The fourth gap of the optical superlattice −4 cos 4x − 15 cos 6x − 12 cos 8x

An atom on the infinite line has H = −d²/dx² + V with V = −4 cos 4x − 15 cos 6x − 12 cos 8x, of period π, in recoil units. Bound the gap between bands 4 and 5.

Bounds are rounded outwards (lower ones down, upper ones up). Percentages, and bounds on the gap for this V, come from the printed numbers.

V is even, so by Floquet theory gap n lies between the levels aₙ and bₙ that grow out of cos nx and sin nx. Here they are a₄ and b₄, of period π. Adding the amplitudes gives V ≥ v = −31.

a₄ is the third level among 1, cos 2x, cos 4x, …, where
V × 1 = −4 cos 4x − 15 cos 6x − 12 cos 8x
V cos 2x = −2 cos 2x − 7.5 cos 4x − 8 cos 6x − 7.5 cos 8x − 6 cos 10x
V cos 4x = −2 − 7.5 cos 2x − 6 cos 4x − 2 cos 8x − 7.5 cos 10x − 6 cos 12x
V cos 6x = −7.5 − 8 cos 2x − 2 cos 10x − 7.5 cos 12x − 6 cos 14x
V cos 8x = −6 − 7.5 cos 2x − 2 cos 4x − 2 cos 12x − 7.5 cos 14x − 6 cos 16x
Twice the mean of f(H − E)g, for f and g up to cos 8x, is the matrix

  [−2E, 0, −4, −15, −12]
  [0, 2 − E, −7.5, −8, −7.5]
  [−4, −7.5, 10 − E, 0, −2]
  [−15, −8, 0, 36 − E, 0]
  [−12, −7.5, −2, 0, 64 − E]

At E = 13.8 its pivots in Gaussian elimination (exact in sign) are −27.6, −11.8, 1.55, 1.71 and −6.17. As three are negative, min–max gives a₄ < 13.8. On the omitted waves H − E ≥ q² + v − E, where q ≥ 10 is the wave number. So the Schur complement is at least the matrix minus Σ uuᵀ/(q² + v − E), with u each wave's column of couplings. For the lower bound take E = 13.39:

omitted | u | denominator
cos 10x | (0, −6, −7.5, −2, 0) | 100 − 31 − 13.39 = 55.61
cos 12x | (0, 0, −6, −7.5, −2) | 144 − 31 − 13.39 = 99.61
cos 14x | (0, 0, 0, −6, −7.5) | 196 − 31 − 13.39 = 151.61
cos 16x | (0, 0, 0, 0, −6) | 256 − 31 − 13.39 = 211.61

The entries that change are
(2, 2): −11.39 − 36/55.61 ≈ −12.0374
(2, 3): −7.5 − 45/55.61 ≈ −8.3092
(2, 4): −8 − 12/55.61 ≈ −8.2158
(3, 3): −3.39 − 56.25/55.61 − 36/99.61 ≈ −4.7629
(3, 4): 0 − 15/55.61 − 45/99.61 ≈ −0.7215
(3, 5): −2 − 12/99.61 ≈ −2.1205
(4, 4): 22.61 − 4/55.61 − 56.25/99.61 − 36/151.61 ≈ 21.7359
(4, 5): 0 − 15/99.61 − 45/151.61 ≈ −0.4474
(5, 5): 50.61 − 4/99.61 − 56.25/151.61 − 36/211.61 ≈ 50.0287

The pivots become −26.8, −12.0, 1.57, 2.82 and 3.68. As only two are negative, a₄ ≥ 13.39.

b₄ is the second level among sin 2x, sin 4x, sin 6x, …, where
V sin 2x = 2 sin 2x + 7.5 sin 4x + 4 sin 6x − 7.5 sin 8x − 6 sin 10x
V sin 4x = 7.5 sin 2x + 6 sin 4x − 2 sin 8x − 7.5 sin 10x − 6 sin 12x
V sin 6x = 4 sin 2x − 2 sin 10x − 7.5 sin 12x − 6 sin 14x
V sin 8x = −7.5 sin 2x − 2 sin 4x − 2 sin 12x − 7.5 sin 14x − 6 sin 16x
V sin 10x = −6 sin 2x − 7.5 sin 4x − 2 sin 6x − 2 sin 14x − 7.5 sin 16x − 6 sin 18x
Up to sin 10x the matrix is

  [6 − E, 7.5, 4, −7.5, −6]
  [7.5, 22 − E, 0, −2, −7.5]
  [4, 0, 36 − E, 0, −2]
  [−7.5, −2, 0, 64 − E, 0]
  [−6, −7.5, −2, 0, 100 − E]

At E = 23.32 its pivots are −17.3, 1.93, 12.0, 28.9 and −0.757. As two are negative, b₄ < 23.32. For the lower bound take E = 22.97:

omitted | u | denominator
sin 12x | (0, −6, −7.5, −2, 0) | 144 − 31 − 22.97 = 90.03
sin 14x | (0, 0, −6, −7.5, −2) | 196 − 31 − 22.97 = 142.03
sin 16x | (0, 0, 0, −6, −7.5) | 256 − 31 − 22.97 = 202.03
sin 18x | (0, 0, 0, 0, −6) | 324 − 31 − 22.97 = 270.03

The entries that change are
(2, 2): −0.97 − 36/90.03 ≈ −1.36987
(2, 3): 0 − 45/90.03 ≈ −0.49983
(2, 4): −2 − 12/90.03 ≈ −2.13329
(3, 3): 13.03 − 56.25/90.03 − 36/142.03 ≈ 12.15174
(3, 4): 0 − 15/90.03 − 45/142.03 ≈ −0.48345
(3, 5): −2 − 12/142.03 ≈ −2.08449
(4, 4): 41.03 − 4/90.03 − 56.25/142.03 − 36/202.03 ≈ 40.41134
(4, 5): 0 − 15/142.03 − 45/202.03 ≈ −0.32835
(5, 5): 77.03 − 4/142.03 − 56.25/202.03 − 36/270.03 ≈ 76.59009

The pivots become −17.0, 1.94, 12.3, 28.3 and 0.238. As only one is negative, b₄ ≥ 22.97.

So 9.17 ≤ b₄ − a₄ ≤ 9.93. With other numbers of waves in each sector:

waves | a₄ | b₄ | uncertainty/gap | time
3 | [4.9, 14.9] | [21.3, 24.8] | 141% | 2 ms
4 | [13.28, 13.86] | [22.3, 24.4] | 28% | 2 ms
5 | [13.39, 13.80] | [22.97, 23.32] | 8.0% | 2 ms
6 | [13.47, 13.64] | [23.054, 23.076] | 2.0% | 2 ms
7 | [13.510, 13.521] | [23.055, 23.073] | 0.30% | 2 ms
8 | [13.51204, 13.51294] | [23.0570, 23.0614] | 0.056% | 2 ms
9 | [13.51205, 13.51286] | [23.05743, 23.05775] | 0.012% | 2 ms
10 | [13.512128, 13.512182] | [23.057454, 23.057482] | 0.00086% | 2 ms

The gap therefore lies in [9.545272, 9.545354]. Against b₄ ≈ 23.0575, the upper bound from five waves, 23.3104, is 0.2529 too high and the lower one, 22.9731, is 0.0844 too low. Using the smallest denominator throughout would leave it 0.1049 too low. Aronszajn's projection of V − v on the same waves leaves it 0.0706 too low.

Perturbatively, a₄ − b₄ is about twice the amplitude for scattering from wave number −4 to 4. Keeping only forward steps:
−4 → 0 → 4: (−2)×(−2)/16 ≈ 0.250
−4 → 4: −6
Twice their sum is about −11.5, which is 1.20 times the true value.

Changing one amplitude:

amplitude of cos 8x | a₄ − b₄
12 | [9.54, 9.55]
0 | [0.0279, 0.0280]
−6 | [−4.74, −4.73]
−12 | [−9.55, −9.54]
−24 | [−19.5, −19.4]
−36 | [−29.5, −29.4]

The change of sign proves that gap 4 closes for some amplitude between −6 and 0.